Mean-field theory and entanglement in the XY model in a field on a star with three arms

Each site has a spin ½ with Pauli matrices X, Y, Z, and a string is a product of these. Is the lowest energy of a product of single-site states also a lower bound on the lowest eigenvalue E₀?
  (a) H = −2X₁X₂ − X₁X₃ − 2X₁X₄ − 3Y₁Y₂ − Y₁Y₃ − 3Y₁Y₄ − Z₁ − 2Z₂ − 2Z₃ − 2Z₄
  (b) H = 2X₁X₂ + 2X₁X₃ + 2X₁X₄ + Y₁Y₂ + Y₁Y₃ + Y₁Y₄ − 2Z₁ − 2Z₂ − 2Z₃ − 2Z₄

Bounds are rounded outwards (lower ones down, upper ones up). Percentages come from the rounded numbers as printed.

(a) Such a product, with Bloch vectors (xᵢ, yᵢ, zᵢ), has the energy E = −2x₁x₂ − x₁x₃ − 2x₁x₄ − 3y₁y₂ − y₁y₃ − 3y₁y₄ − z₁ − 2z₂ − 2z₃ − 2z₄. Each vector has length at most 1, so with one Lagrange multiplier for each site,
  L = 6(x₁² + y₁² + z₁²) + 4(x₂² + y₂² + z₂²) + 3(x₃² + y₃² + z₃²) + 4(x₄² + y₄² + z₄²) ≤ 17,
and completing the squares gives
  2E + L + 7/2 = (−x₁ + 2x₂)² + (−x₁ + 2x₄)² + (2z₂ − 1)² + (2z₄ − 1)² + (1/3)(−x₁ + 3x₃)² + (11/3)x₁² + (1/3)(−y₁ + 3y₃)² + (1/3)(3z₃ − 2)² + (1/4)(−3y₁ + 4y₂)² + (1/4)(−3y₁ + 4y₄)² + (7/6)y₁² + (1/6)(6z₁ − 1)².
So every product of single-site states, and every mixture of them, has E ≥ −(17 + 7/2)/2 = −41/4 = −10.25.

Now allow entanglement, and take these blocks side by side (unnormalized, with Z = 1 on ↑):
  3|↑↑↓⟩ + 3|↑↓↑⟩ + 5|↓↑↑⟩ on sites 1, 2 and 4, with ⟨X₁⟩ = ⟨Y₁⟩ = 0, ⟨Z₁⟩ = −7/43, ⟨Z₂⟩ = ⟨Z₄⟩ = 25/43, ⟨X₁X₂⟩ = ⟨X₁X₄⟩ = ⟨Y₁Y₂⟩ = ⟨Y₁Y₄⟩ = 30/43
  |↑⟩ on site 3, with ⟨X₃⟩ = ⟨Y₃⟩ = 0, ⟨Z₃⟩ = 1
A term's mean is the product of its parts' means in the blocks. This gives ⟨H⟩ = −2·(30/43) − 2·(30/43) − 3·(30/43) − 3·(30/43) + 7/43 − 2·(25/43) − 2 − 2·(25/43) = −479/43 ≤ −11.1395. That is 8.7% deeper than the bound on products. So mean-field theory gives no lower bound, and every ground state is entangled.

On any set of mutually anticommuting strings P, Σ⟨P⟩² ≤ 1, because the operator Σ⟨P⟩P has the mean Σ⟨P⟩² and squares to that same number. These inequalities can be added with weights. The weighted sets
  1 × {X₁X₂, Z₂}
  1 × {Y₁Y₂, Z₂}
  1 × {X₁X₃, Z₃}
  1 × {Y₁Y₃, Z₃}
  2 × {X₁X₄, Y₁Y₂, Z₁}
  1 × {X₁X₂, Y₁Y₄, Z₁}
  2 × {Y₁Y₄, Z₄}
add up to 2⟨X₁X₂⟩² + ⟨X₁X₃⟩² + 2⟨X₁X₄⟩² + 3⟨Y₁Y₂⟩² + ⟨Y₁Y₃⟩² + 3⟨Y₁Y₄⟩² + 3⟨Z₁⟩² + 2⟨Z₂⟩² + 2⟨Z₃⟩² + 2⟨Z₄⟩² ≤ 9. By Cauchy–Schwarz, with each squared coupling divided by its coefficient in that sum,
  ⟨H⟩² ≤ 9·(4/2 + 1 + 4/2 + 9/3 + 1 + 9/3 + 1/3 + 4/2 + 4/2 + 4/2) = 165,
so all states have ⟨H⟩ ≥ −√165 ≥ −12.8453.

Hence −12.8453 ≤ E₀ ≤ −11.1395, a gap of 15% of the trial energy's depth below the spectrum's mean (at 0). Numerically (uncertified) E₀ ≈ −11.4811, so the lower bound has 80% of the slack.

(b) Here E = 2x₁x₂ + 2x₁x₃ + 2x₁x₄ + y₁y₂ + y₁y₃ + y₁y₄ − 2z₁ − 2z₂ − 2z₃ − 2z₄. With
  L = (9/2)(x₁² + y₁² + z₁²) + (11/4)(x₂² + y₂² + z₂²) + (11/4)(x₃² + y₃² + z₃²) + (11/4)(x₄² + y₄² + z₄²) ≤ 51/4,
we have
  2E + L + 520/99 = (1/18)(9z₁ − 4)² + (1/44)(8x₁ + 11x₂)² + (1/44)(8x₁ + 11x₃)² + (1/44)(8x₁ + 11x₄)² + (3/22)x₁² + (1/44)(4y₁ + 11y₂)² + (1/44)(4y₁ + 11y₃)² + (1/44)(4y₁ + 11y₄)² + (75/22)y₁² + (1/44)(11z₂ − 8)² + (1/44)(11z₃ − 8)² + (1/44)(11z₄ − 8)².
So every product of single-site states has E ≥ −(51/4 + 520/99)/2 = −7129/792 ≥ −9.0013.

Now allow entanglement, and start from the state with X₁X₂ = Y₁Y₂ = −1, Z₃ = Z₄ = 1. With c = cos θ and s = sin θ, U = exp(iθG/2) has U†PU = cP + i·sPG if P anticommutes with G. Apply U in turn for
  G = X₁Y₃, c₁ = 4/5, s₁ = 3/5
  G = X₁Y₄, c₂ = 4/5, s₂ = 3/5
  G = X₁Y₂, c₃ = 4/5, s₃ = −3/5
  G = Y₁X₄, c₄ = 12/13, s₄ = −5/13
Only products of the fixed strings have nonzero means in the starting state, so ⟨X₁X₂⟩ = −c₃c₄ = −48/65, ⟨X₁X₃⟩ = −s₁c₄ = −36/65, ⟨X₁X₄⟩ = −s₂c₄ − c₁c₂s₃s₄ = −228/325, ⟨Y₁Y₂⟩ = −c₁c₂c₃ = −64/125, ⟨Y₁Y₃⟩ = s₁c₂s₃ = −36/125, ⟨Y₁Y₄⟩ = c₁s₂s₃c₄ + c₂s₄ = −932/1625, ⟨Z₁⟩ = c₁c₂s₃c₄ − s₂s₄ = −201/1625, ⟨Z₂⟩ = −s₃ = 3/5, ⟨Z₃⟩ = c₁ = 4/5, ⟨Z₄⟩ = c₂c₄ − c₁s₂s₃s₄ = 204/325. This gives ⟨H⟩ = 2·(−48/65) + 2·(−36/65) + 2·(−228/325) − 64/125 − 36/125 − 932/1625 − 2·(−201/1625) − 2·(3/5) − 2·(4/5) − 2·(204/325) = −596/65 ≤ −9.1692. That is 1.9% deeper than the bound on products, so the ground state is entangled.

The weighted sets
  6 × {X₁X₂, Z₂}
  3 × {X₁X₃, Y₁Y₂, Z₁}
  5 × {X₁X₃, Z₃}
  1 × {Y₁Y₃, Z₃}
  1 × {X₁X₄, Y₁Y₂, Z₁}
  3 × {X₁X₄, Y₁Y₃, Z₁}
  4 × {X₁X₄, Z₄}
  2 × {X₁X₂, Y₁Y₄, Z₁}
  2 × {Y₁Y₄, Z₄}
add up to 8⟨X₁X₂⟩² + 8⟨X₁X₃⟩² + 8⟨X₁X₄⟩² + 4⟨Y₁Y₂⟩² + 4⟨Y₁Y₃⟩² + 4⟨Y₁Y₄⟩² + 9⟨Z₁⟩² + 6⟨Z₂⟩² + 6⟨Z₃⟩² + 6⟨Z₄⟩² ≤ 27. By Cauchy–Schwarz,
  ⟨H⟩² ≤ 27·(4/8 + 4/8 + 4/8 + 1/4 + 1/4 + 1/4 + 4/9 + 4/6 + 4/6 + 4/6) = 507/4,
so all states have ⟨H⟩ ≥ −13√3/2 ≥ −11.2584.

Hence −11.2584 ≤ E₀ ≤ −9.1692, a gap of 23% of the trial energy's depth below the spectrum's mean (at 0). Numerically E₀ ≈ −9.3752, so the lower bound has 90% of the slack.